The scattering length of the tail 1/r⁶ − 1/r⁸ outside a hard core in the s wave, bounded by its Born series

In the continuum in three dimensions, H = −∇² + g v(r) (ħ = 1, mass ½), with v(r) = 1/r⁶ − 1/r⁸ outside a hard core at r = 1, where the wavefunction vanishes. At zero energy and ℓ = 0 the radial function R approaches 1 − a/r. How tightly do N Born terms confine a at g = 300 and g = −33, and what changes with ℓ = 1?

Bounds are rounded outwards (lower ones down, upper ones up), as is the limit on the eigenvalues x, but coefficients in formulas go to the nearest. Percentages, except shares of μ, come from the printed numbers.

Expand r R = Σ(−g)ⁿfₙ from the free solution f₀ = r − 1. Later orders are bounded and solve −fₙ₊₁″ = v fₙ with fₙ₊₁(1) = 0. Then a = 1 + m₀g − m₁g² + m₂g³ − …, with mₙ = fₙ₊₁(∞).

v f₀ = 1/r⁵ − 1/r⁶ − 1/r⁷ + 1/r⁸
f₁ = 1/42 − 1/(12r³) + 1/(20r⁴) + 1/(30r⁵) − 1/(42r⁶)
m₀ = 1/42 ≈ 0.02380952
v f₁ = 1/(42r⁶) − 1/(42r⁸) − 1/(12r⁹) + 1/(20r¹⁰) + 7/(60r¹¹) − 31/(420r¹²) − 1/(30r¹³) + 1/(42r¹⁴)
f₂ = 2689/7567560 − 1/(840r⁴) + 1/(1764r⁶) + 1/(672r⁷) − 1/(1440r⁸) − 7/(5400r⁹) + 31/(46200r¹⁰) + 1/(3960r¹¹) − 1/(6552r¹²)
m₁ = 2689/7567560 ≈ 0.0003553325
m₂ ≈ 6.185646×10⁻⁶, m₃ ≈ 1.098761×10⁻⁷, m₄ ≈ 1.958558×10⁻⁹, m₅ ≈ 3.493441×10⁻¹¹, m₆ ≈ 6.231969×10⁻¹³

These are moments of a positive measure μ on the eigenvalues x of the Birman–Schwinger kernel K = √v (−∇²)⁻¹ √v, and a − 1 = ∫ g dμ/(1 + gx). Here Tr K = 11/420 ≈ 0.026190 and Tr K² = 421/1261260 ≈ 0.00033379, which exceeds each x², so 0 < x < 1/54. For g > −54, Jensen's inequality for dμ shows that 1 + (g/42)/(1 + 2689g/180180) is below a for repulsion and above it for attraction. For x dμ it gives a ≤ 1 + g/42 − (2689g²/7567560)/(1 + 0.0174080g). For (1 − 54x)dμ, whose mean is (m₁ − 54m₂)/(m₀ − 54m₁) ≈ 0.00461047, it gives a ≥ 1 + 0.00615360g/(1 + 0.00461047g) + 0.0176559g/(1 + g/54). With m₀m₂ − m₁² ≈ 2.1016×10⁻⁸, m₀m₃ − m₁m₂ ≈ 4.1814×10⁻¹⁰ and m₁m₃ − m₂² ≈ 7.8034×10⁻¹³, the two-point Gauss rule sharpens the first formula to 1 + (g/42 + 0.000118383g²)/(1 + 0.0198960g + 0.0000371307g²). Decimals are shown rounded, while these formulas, the Born sums and the bounds use unrounded ones. The tables use such rules for N moments, fixing nodes at the ends of the range as needed (Radau, Lobatto), and gaps are relative to a − 1 as found by direct integration.

At g = 300 the series diverges, its radius being below m₀/m₁ ≈ 67.01:
N | Born sum | lower | upper | gap
1 | 8.143 | 2.08 | 8.15 | 345%
2 | −23.84 | 2.30 | 3.27 | 55%
3 | 143.2 | 2.58 | 3.01 | 24%
4 | −746.8 | 2.726 | 2.91 | 10%
5 | 4012 | 2.733 | 2.7677 | 2.0%
6 | −21450 | 2.75936 | 2.7661 | 0.38%
7 | 114800 | 2.75951 | 2.76028 | 0.044%
Direct integration (uncertified) gives 2.76017, so the upper bound has 81% of the slack at N = 4.

At g = −33 the sector has no bound state, since 33 < 54:
N | Born sum | lower | upper | gap
1 | 0.2143 | −1.03 | 0.22 | 73%
2 | −0.1727 | −0.781 | −0.54 | 14%
3 | −0.3950 | −0.738 | −0.695 | 2.5%
4 | −0.5253 | −0.7209 | −0.71100 | 0.58%
5 | −0.6019 | −0.71239 | −0.711590 | 0.047%
6 | −0.6470 | −0.711641 | −0.71161035 | 0.0018%
Direct integration (uncertified) gives −0.71161072, so the four-term sum misses by 11% and the Gauss rule by 0.036%.

With ℓ = 1, R approaches r − a/r², r²R = Σ(−g)ⁿfₙ, f₀ = r³ − 1 and −fₙ₊₁″ + 2fₙ₊₁′/r = v fₙ with fₙ₊₁(1) = 0:
v f₀ = 1/r³ − 1/r⁵ − 1/r⁶ + 1/r⁸
f₁ = 67/378 − 1/(4r) + 1/(18r³) + 1/(28r⁴) − 1/(54r⁶)
m₀ = 67/378 ≈ 0.1772487
v f₁ = 67/(378r⁶) − 1/(4r⁷) − 67/(378r⁸) + 11/(36r⁹) + 1/(28r¹⁰) − 1/(18r¹¹) − 41/(756r¹²) + 1/(54r¹⁴)
f₂ = 151231/204324120 − 67/(10584r⁴) + 1/(160r⁵) + 67/(20412r⁶) − 11/(2520r⁷) − 1/(2464r⁸) + 1/(1944r⁹) + 41/(98280r¹⁰) − 1/(9720r¹²)
m₁ = 151231/204324120 ≈ 0.0007401525
m₂ ≈ 6.760453×10⁻⁶, m₃ ≈ 6.710280×10⁻⁸
Now Tr K = 13/756 ≈ 0.017196 and Tr K² = 11503/102162060 ≈ 0.00011260, so 0 < x < 1/94. For g > −94, 1 + 0.118503g/(1 + 0.000972096g) + 0.0587459g/(1 + g/94) ≤ a ≤ 1 + 67g/378 − 0.000740152g²/(1 + 0.00913387g). At g = 300 that is 32.7 ≤ a ≤ 36.4, around the integrated 34.47, a gap of 11% instead of 24%. The Gauss rule 1 + (67g/378 + 0.00113740g²)/(1 + 0.0105928g + 6.09200×10⁻⁶ g²) gives a ≥ 33.91. Numerically, the largest x is 1/98.51 instead of 1/56.06, and its share of μ 36% instead of 81%.